Relaxation rate of a facilitated spin chain with additive rates

In equilibrium the sites of an infinite chain independently hold 0 or 1, with probabilities 1/4 and 3/4. Site i is redrawn at a rate equal to the number of the sets {i − 2, i + 2}, {i − 1, i + 2}, {i + 1, i + 2} and {i − 2, i − 1, i + 1} that hold only 1's. Bound the generator's gap Δ.

All bounds are rounded outwards (lower ones down, upper ones up). The percentage width comes from the printed bounds, as does the percentage after “at least”, which is rounded down.

Minus the generator is H = Σhᵢ, where hᵢ = g(1 − average over site i), and the rate g depends on the context, which is written with a dot for that site. A site with 11 on its right is always mobile, so that string can spread to free any site, and only constants are invariant.

On 2 free sites (in parentheses) between fixed ones, the slowest blocks of H are
00(00,01,10,11)11 (and 2 more with this spectrum): [[3,−3,0,0], [−1,4,0,−3], [0,0,6,−6], [0,−1,−2,3]]/4, characteristic polynomial x(16x³ − 64x² + 75x − 24), eigenvalues 0, 0.523, 1.35, 2.13
00(01,11)10 (and 5 more with this spectrum): [[3,−3], [−1,1]]/4, eigenvalues 0, 1
01(00,01,10,11)11: [[9,−6,−3,0], [−2,8,0,−6], [−1,0,13,−12], [0,−2,−4,6]]/4, characteristic polynomial x(8x³ − 72x² + 199x − 168), eigenvalues 0, 1.64, 2.82, 4.54
01(10,11)01 (and 1 more with this spectrum): [[3,−3], [−1,1]]/2, eigenvalues 0, 2
10(00,01,10,11)11: [[6,−3,−3,0], [−1,7,0,−6], [−1,0,7,−6], [0,−2,−2,4]]/4, characteristic polynomial x(4x − 7)(4x² − 17x + 16), eigenvalues 0, (17 − √33)/8, 7/4, (17 + √33)/8
11(00,01,10,11)10: [[6,0,−6,0], [0,12,0,−12], [−2,0,5,−3], [0,−4,−1,5]]/4, characteristic polynomial x(8x³ − 56x² + 107x − 48), eigenvalues 0, 0.648, 2.27, 4.09

On 3 free sites, the slowest blocks of H are
00(000,001,010,011,100,101,110,111)11: [[3,−3,0,0,0,0,0,0], [−1,4,0,−3,0,0,0,0], [0,0,6,−6,0,0,0,0], [0,−1,−2,6,0,0,0,−3], [0,0,0,0,9,−6,−3,0], [0,0,0,0,−2,8,0,−6], [0,0,0,0,−1,0,13,−12], [0,0,0,−1,0,−2,−4,7]]/4, eigenvalues 0, 0.341, 0.710, 1.35, 1.68, …
11(000,001,010,011,100,101,110,111)10: [[3,0,−3,0,0,0,0,0], [0,12,0,−6,0,−6,0,0], [−1,0,4,0,0,0,−3,0], [0,−2,0,14,0,0,0,−12], [0,0,0,0,6,0,−6,0], [0,−2,0,0,0,14,0,−12], [0,0,−1,0,−2,0,6,−3], [0,0,0,−4,0,−4,−1,9]]/4, characteristic polynomial x(2x − 7)(256x⁶ − 3456x⁵ + 16928x⁴ − 38496x³ + 42162x² − 20637x + 3456), eigenvalues 0, 0.344, 0.718, 1.35, 2.42, …

Upper bounds. A test function Σₓe^(ikx)uₓ gives Δ ≤ f/S, its Dirichlet form over its variance, per site. Below, [w] is 1 where the string w occurs and 0 elsewhere. For u = [000000] at k = 0, f sums probability × rate × |change|² over one direction of each move that contributes: 00000(1→0)11 27/65536 × 1/4 × 1. S is the Fourier sum of the covariances at all distances, and both come from unrounded values. The best few distinct bounds from each length of string, with k the best multiple of π/2 or π/3 for each u:
u | mean | covariance at distance 0, 1, … | k | S | f | Δ ≤
[0] | 1/4 | 3/16 | 0 | 3/16 | 405/1024 | 135/64
[00] | 1/16 | 15/256, 3/256 | 0 | 21/256 | 243/2048 | 81/56
[01] | 3/16 | 39/256, −9/256 | π | 57/256 | 999/2048 | 333/152
[000] | 1/64 | 63/4096, 15/4096, 3/4096 | 0 | 99/4096 | 27/2048 | 6/11
[010] | 3/64 | 183/4096, −9/4096, 27/4096 | π | 255/4096 | 297/4096 | 99/85
[0000] | 1/256 | 255/65536, 63/65536, 15/65536, 3/65536 | 0 | 417/65536 | 27/16384 | 36/139
[00000] | 1/1024 | 0.000976, 0.000243, 0.0000601, 0.0000143, … | 0 | 1695/1048576 | 27/65536 | 144/565
[000000] | 1/4096 | 0.000244, 0.0000610, 0.0000152, 3.76×10⁻⁶, … | 0 | 6813/16777216 | 27/262144 | 192/757
Optimizing u on 2, 3, 7, 9 sites (2, 4, 64, 256 parameters, 0.3 s) gives Δ ≤ 1.40, 0.493, 0.171, 0.155 at k = 0.

Lower bounds. Let εₘ be the least nonzero level of m consecutive terms with the worst fixed boundary. Terms more than 2 apart commute, so their products are ≥ 0, and ‖h‖ ≤ 4. Squaring the block and adding its translates, as Knabe did, then gives Δ ≥ (mεₘ − 2² × 4)/(m − 2), which no length below makes positive. More flexibly, a semidefinite program makes Σᵢⱼhᵢhⱼ/(m − |i − j|) − γΣhᵢ/m + Y⊗1 − 1⊗Y ≥ 0 on the block, where Y acts on the excited states of m − 1 terms, within each class of strings that they connect. Over all translates Y cancels and only distant products are missing, so H² ≥ γH and Δ ≥ γ.
m | largest matrix | εₘ ≥ | that boundary | unknowns in Y | γ | seconds
3 | 8 | 0.3414 | 00…11 | 50 | fails (≈ −0.21) | 0.04
4 | 16 | 0.2574 | 00…11 | 260 | fails (≈ −0.0015) | 0.09
5 | 32 | 0.2160 | 00…11 | 1177 | 0.0991 | 0.7
6 | 64 | 0.1916 | 00…11 | 5092 | 0.104 | 21
7 | 128 | 0.1752 | 11…10 | – | not run | 0.1
8 | 256 | 0.1657 | 00…11 | – | not run | 0.4

What mattered at m = 5. Each version of that inequality is limited by a worst block state (uncertified), whose products at distance 0, 1, … add up to about the best γ, in units of its energy. With Y = 0 it has 33, 21, 29, 7, 10% of its energy on successive terms, whereas Y forces equal shares.
version | % of its energy in the leading contexts | products by distance | γ
Y = 0 | 00·11: 66, 01·11: 26, 01·01: 5, 11·11: 2, the rest: 1 | 1.320, −0.369, −1.162, 0.026, 0.016 | none
no products beyond distance 2 | 11·10: 53, 00·11: 15, 10·01: 12, 01·11: 11, the rest: 9 | 1.209, −0.423, −0.815 | none
full | 11·10: 76, 10·01: 10, 00·11: 9, 01·11: 2, the rest: 3 | 1.0669, −0.4114, −0.5970, 0.0323, 0.0083 | 0.0991

So 0.104 ≤ Δ ≤ 0.155, a width of 33% of the upper bound. The level ε₈ exceeds Δ by at least 6.9%.